Anharmonic zero-point energy of IBr₂⁻

In dimensionless normal coordinates q ∈ ℝ⁴, without rotational and Coriolis terms, model IBr₂⁻ by H = Σωᵢ(pᵢ² + qᵢ²)/2 + V₃ + V₄ + 0.0015Σqᵢ⁶, with pᵢ = −i∂ᵢ. In cm⁻¹, ω₁ = 162 (Br–I stretch), ω₂ = 147 (Br–I stretch), ω₃ = 71 (bend) and ω₄ = 71 (bend), and

V₃ = −16q₁²q₂ − 3.8q₂³ + 2(q₂q₃² + q₂q₄²),
V₄ = 0.36q₁⁴ + 1.1q₁²q₂² − 0.67(q₁²q₃² + q₁²q₄²) + 0.11q₂⁴ − 0.3(q₂²q₃² + q₂²q₄²) − 0.026(q₃⁴ + q₄⁴) − 0.051q₃²q₄².

These are the leading terms, rounded, of a fit to B3LYP/def2-TZVPPD gradients, and the sextic wall is added by hand. Bound the lowest eigenvalue E. All claims are about this model, not about experiment.

Bounds, including any figure marked "at least", are rounded outwards (lower ones down, upper ones up), and the threshold for t is rounded up. Widths and percentages come from the printed numbers.

The wall is needed. Without it, the potential along q = t(0, 0, 1, 0) is 35.5t² − 0.026t⁴, negative beyond t = 37.0, so a wave packet moved out there has arbitrarily low energy.

The harmonic ground state has energy 225.5, plus ¾(0.36 + 0.11 − 0.052) + ¼(1.1 − 1.34 − 0.6 − 0.051) = 0.09075 from V₄ and 0.01125 from the wall. So E ≤ 225.602. At second order, V₃'s mean slopes lower this by 11.7²/294 = 0.4656, and its three-quantum states by 0.1674 (0.1359 from q₁²q₂). The result, 224.9690, is no bound.

For polynomials Wᵢ(q), ‖(∂ᵢ + Wᵢ)ψ‖² ≥ 0 says that pᵢ² ≥ ∂ᵢWᵢ − Wᵢ². So E ≥ L if the potential plus Σωᵢ(∂ᵢWᵢ − Wᵢ²)/2 − L is a sum of squares. A semidefinite program finds W and Gram matrices of sizes 10, 6, 6, 2, 6, 2, 2 and 1, which are then made exact and checked. The slack is the distance from L to the best upper bound, 224.9717, relative to the 0.630 by which the harmonic state lies above that.

terms in Wᵢ | coefficients | L | slack | time
linear | 5 | 122.7 | 16200% | 200 ms
linear, and qᵢ², qᵢ³ | 10 | 209.6 | 2440% | 100 ms
any quadratic (without qᵢ³) | 12 | 186.8 | 6060% | 200 ms
cubic in qᵢ and one other mode | 28 | 224.898 | 12% | 200 ms
any cubic | 28 | 224.898 | 12% | 100 ms

Ritz's method gives E ≤ 225.137 with up to 2 quanta (15 states), 224.9720 with up to 4 quanta (70 states) and 224.9717 with up to 6 quanta (210 states). Up to 14 quanta change none of these digits.

The last certificate's largest terms are

W₁ ≈ 0.9992q₁ − 0.066q₁q₂ − 0.0017q₁q₃² − 0.0017q₁q₄² + 0.0014q₁³
W₂ ≈ 0.9989q₂ − 0.0554 − 0.0357q₁² − 0.0258q₂² + 0.0067q₃²
W₃ ≈ 0.9971q₃ + 0.0143q₂q₃ − 0.0051q₁²q₃ − 0.0021q₂²q₃ − 0.0004q₃q₄²
W₄ ≈ 0.9971q₄ + 0.0143q₂q₄ − 0.0051q₁²q₄ − 0.0021q₂²q₄ − 0.0004q₃²q₄

To first order, −16q₁²q₂ calls for 2·(−16)/471 = −0.068 as the coefficient of q₁q₂ in W₁; the optimum has −0.066. The dual program is a relaxation: it minimizes the energy over moments of q that obey just these inequalities. The next table gives the fall in L when one Wᵢ alone is kept linear, and uncertified moments for linear W / cubic W / the best Ritz state.

mode | loss | ⟨q⟩ | ⟨q²⟩ | ⟨q⁴⟩
1 (162) | 19 | 0 | 1.116 / 0.504 / 0.503 | 142.08 / 0.61 / 0.76
2 (147) | 9.1 | 0.033 / 0.080 / 0.080 | 0.666 / 0.510 / 0.509 | 50.25 / 0.69 / 0.78
3 (71) | 0.12 | 0 | 1.135 / 0.503 / 0.503 | 146.77 / 0.76 / 0.76
4 (71) | 0.12 | 0 | 1.135 / 0.503 / 0.503 | 146.77 / 0.76 / 0.76

Of the first row's slack, the second row (one-mode terms) removes 85%, and the fourth (those and pairs of modes) 99.928%. For this model of IBr₂⁻, 224.898 ≤ E ≤ 224.9717, a width of 0.033% of E. The harmonic value 225.5 is too high by at least 0.52, and the second-order one is not excluded. With the wall raised from 0.0015, the same methods give [224.949, 224.995] (width 0.046) at 0.0045 and [225.016, 225.076] (width 0.060) at 0.015.

Gaps and ratios use the printed bounds unless stated. Intermediate decimals and uncertified values are each rounded from full precision. The final lower bound is the row 'any cubic', and needs its whole certificate, not just the terms printed.